Order of two Bloch levels at Γ in a hexagonal lattice with plane group p6

A particle in the infinite continuum has H = −∇² + V, with

V = 0.5 C₁ + 0.4 C₂
C₁ = cos(2x − y) + cos(x − 2y) + cos(x + y)
C₂ = cos(3x − 2y) + cos(2x + y) + cos(x − 3y)

The coordinates are the phases bᵢ·r of the cell's reciprocal basis, so ∇² = ∂x² + ∂x∂y + ∂y², with energies in units of ħ²b₁²/2m. Reciprocal vectors G = (h, j) have integer entries, and |G|² = h² + hj + j².

At Bloch vector k = (0, 0), sector A is even under (x, y) → (y, −x + y). Sector B is odd under (y, −x + y). Bound their lowest levels, E_A and E_B, and Δ = E_B − E_A.

Bounds are rounded outwards (lower ones down, upper ones up), and each term in a sum's upper bound is rounded up. Percentages, and bounds on Δ for this V, come from the printed numbers.

Term by term V ≥ −(0.5×3 + 0.4×3) = −2.7, and subdividing the cell proves V ≥ v = −1.09.

Sector A has symmetrized waves of kinetic energy 0, 1, 3, …, of which three are needed.

function | kinetic energy t | mean square
f₁ = 1 | 0 | 1
f₂ = cos(2x − y) + cos(x − 2y) + cos(x + y) | 3 | 3/2
f₃ = cos(3x − 2y) + cos(2x + y) + cos(x − 3y) | 7 | 3/2

C₁f₁ = f₂
C₂f₁ = f₃
Vf₁ = 0.5 f₂ + 0.4 f₃

So f₁ has energy θ = 0, and squared couplings (after normalization) w₂ = 0.5²×(3/2) = 0.375 and w₃ = 0.4²×(3/2) = 0.24. W = V − v is nonnegative with mean 1.09 in f₁, so Cauchy–Schwarz gives W ≥ |Wf₁⟩⟨Wf₁|/⟨f₁, Wf₁⟩ (Aronszajn). This rank-one term lifts the lowest level of −∇² + v from −1.09 to at least E, for any E between that and the next level, −0.09, at which Σ w/(t + v − E) ≤ 1.09²/(E + 1.09) − 1.09. At E = −0.19 the left side is 0.375/2.1 + 0.24/6.1 ≤ 0.179 + 0.040 = 0.219 and the right is at least 0.23, so E_A ≥ −0.19. V averages 0.5 in f₂, so f₁ + u f₂ has energy (1.5 u + 5.25 u²)/(1 + 1.5 u²), and u = −0.14 gives E_A ≤ −0.10.

Sector B starts at t = 1, 3, 4, …, of which eight are needed.

function | t | mean square
g₁ = sin x − sin y − sin(x − y) | 1 | 3/2
g₂ = sin(2x − y) − sin(x − 2y) − sin(x + y) | 3 | 3/2
g₃ = sin 2x − sin 2y − sin(2x − 2y) | 4 | 3/2
g₄ = sin(3x − y) − sin(2x − 3y) − sin(x + 2y) | 7 | 3/2
g₅ = sin(3x − 2y) − sin(2x + y) − sin(x − 3y) | 7 | 3/2
g₆ = sin 3x − sin 3y − sin(3x − 3y) | 9 | 3/2
g₇ = sin(4x − 2y) − sin(2x − 4y) − sin(2x + 2y) | 12 | 3/2
g₈ = sin(4x − 3y) − sin(3x + y) − sin(x − 4y) | 13 | 3/2

C₁g₁ = g₁ − g₃ + (1/2) g₄ − (1/2) g₅
C₂g₁ = (1/2) g₂ + (1/2) g₃ − (1/2) g₄ − (1/2) g₆ + (1/2) g₇ − (1/2) g₈
Vg₁ = 0.5 g₁ + 0.2 g₂ − 0.3 g₃ + 0.05 g₄ − 0.25 g₅ − 0.2 g₆ + 0.2 g₇ − 0.2 g₈

Here θ = 1 + 0.5 = 1.5, and w₂ = 0.2² = 0.04, w₃ = 0.3² = 0.09, w₄ = 0.05² = 0.0025, w₅ = 0.25² = 0.0625, w₆ = 0.2² = 0.04, w₇ = 0.2² = 0.04 and w₈ = 0.2² = 0.04. Now W has mean 1.59, and E = 1.35 lies between −0.09 and 1.91. The sum is 0.04/0.56 + 0.09/1.56 + 0.065/4.56 + 0.04/6.56 + 0.04/9.56 + 0.04/10.56 ≤ 0.072 + 0.058 + 0.015 + 0.007 + 0.005 + 0.004 = 0.161, against 1.59²/1.44 − 1.59 ≥ 0.165, so E_B ≥ 1.35. V averages 0 in g₃, so g₁ + u g₃ has energy (1.5 − 0.6 u + 4 u²)/(1 + u²), and u = 0.12 gives E_B ≤ 1.47.

So far 1.45 ≤ Δ ≤ 1.66, which already puts A lower. Now let P project on a sector's n functions of least kinetic energy, listed above or not. Ritz's upper bound ignores the rest. Schur's lower bound keeps the couplings to them, but lowers V to −1.09 among them. Aronszajn's lowers W = V + 1.09 ≥ 0 to WP(PWP)⁻¹PW, and also bounds the second level, which Temple's inequality needs.

sector | n | Ritz (upper) | Schur | Aronszajn | Temple | (upper − best lower)/splitting | time
A | 1 | 0.00 | −0.22 | −0.19 | no bound | 12% | 2 ms
A | 3 | −0.104 | −0.146 | −0.144 | −0.296 | 2.6% | 2 ms
A | 7 | −0.13755 | −0.13818 | −0.13816 | −0.14384 | 0.040% | 2 ms
A | 16 | −0.1381068 | −0.1381141 | −0.1381141 | −0.1382474 | 0.00048% | 2 ms
B | 1 | 1.50 | 1.34 | 1.35 | 0.85 | 9.8% | 2 ms
B | 3 | 1.419 | 1.392 | 1.393 | 1.256 | 1.7% | 2 ms
B | 7 | 1.4011 | 1.3958 | 1.3959 | 1.3499 | 0.34% | 2 ms
B | 16 | 1.396368 | 1.396354 | 1.396354 | 1.396062 | 0.00091% | 2 ms

Hence 1.5344608 ≤ Δ ≤ 1.5344821, and A is lower. Among all the levels at this k (uncertified), E_A is band 1 and E_B is band 7.

First-order perturbation theory gives Δ = 1.5. Second order gives 0 − 0.375/3 − 0.24/7 ≈ −0.159 for A, which is provably too low, by about 1.4% of |Δ|. For B it gives 1.5 − 0.04/2 − 0.09/3 − 0.065/6 − 0.04/8 − 0.04/11 − 0.04/12 ≈ 1.427, which is provably too high, by about 2.0% of |Δ|.

With λV in place of V, the two unrounded second-order sums predict Δ ≈ 1 + 0.5 λ + 0.08648 λ².

λ | predicted | certified Δ
−1 | 0.586 | [0.636, 0.637]
0.25 | 1.13 | [1.12, 1.13]
0.5 | 1.27 | [1.26, 1.27]
1 | 1.59 | [1.53, 1.54]
2 | 2.35 | [1.81, 1.82]
4 | 4.38 | [1.58, 1.59]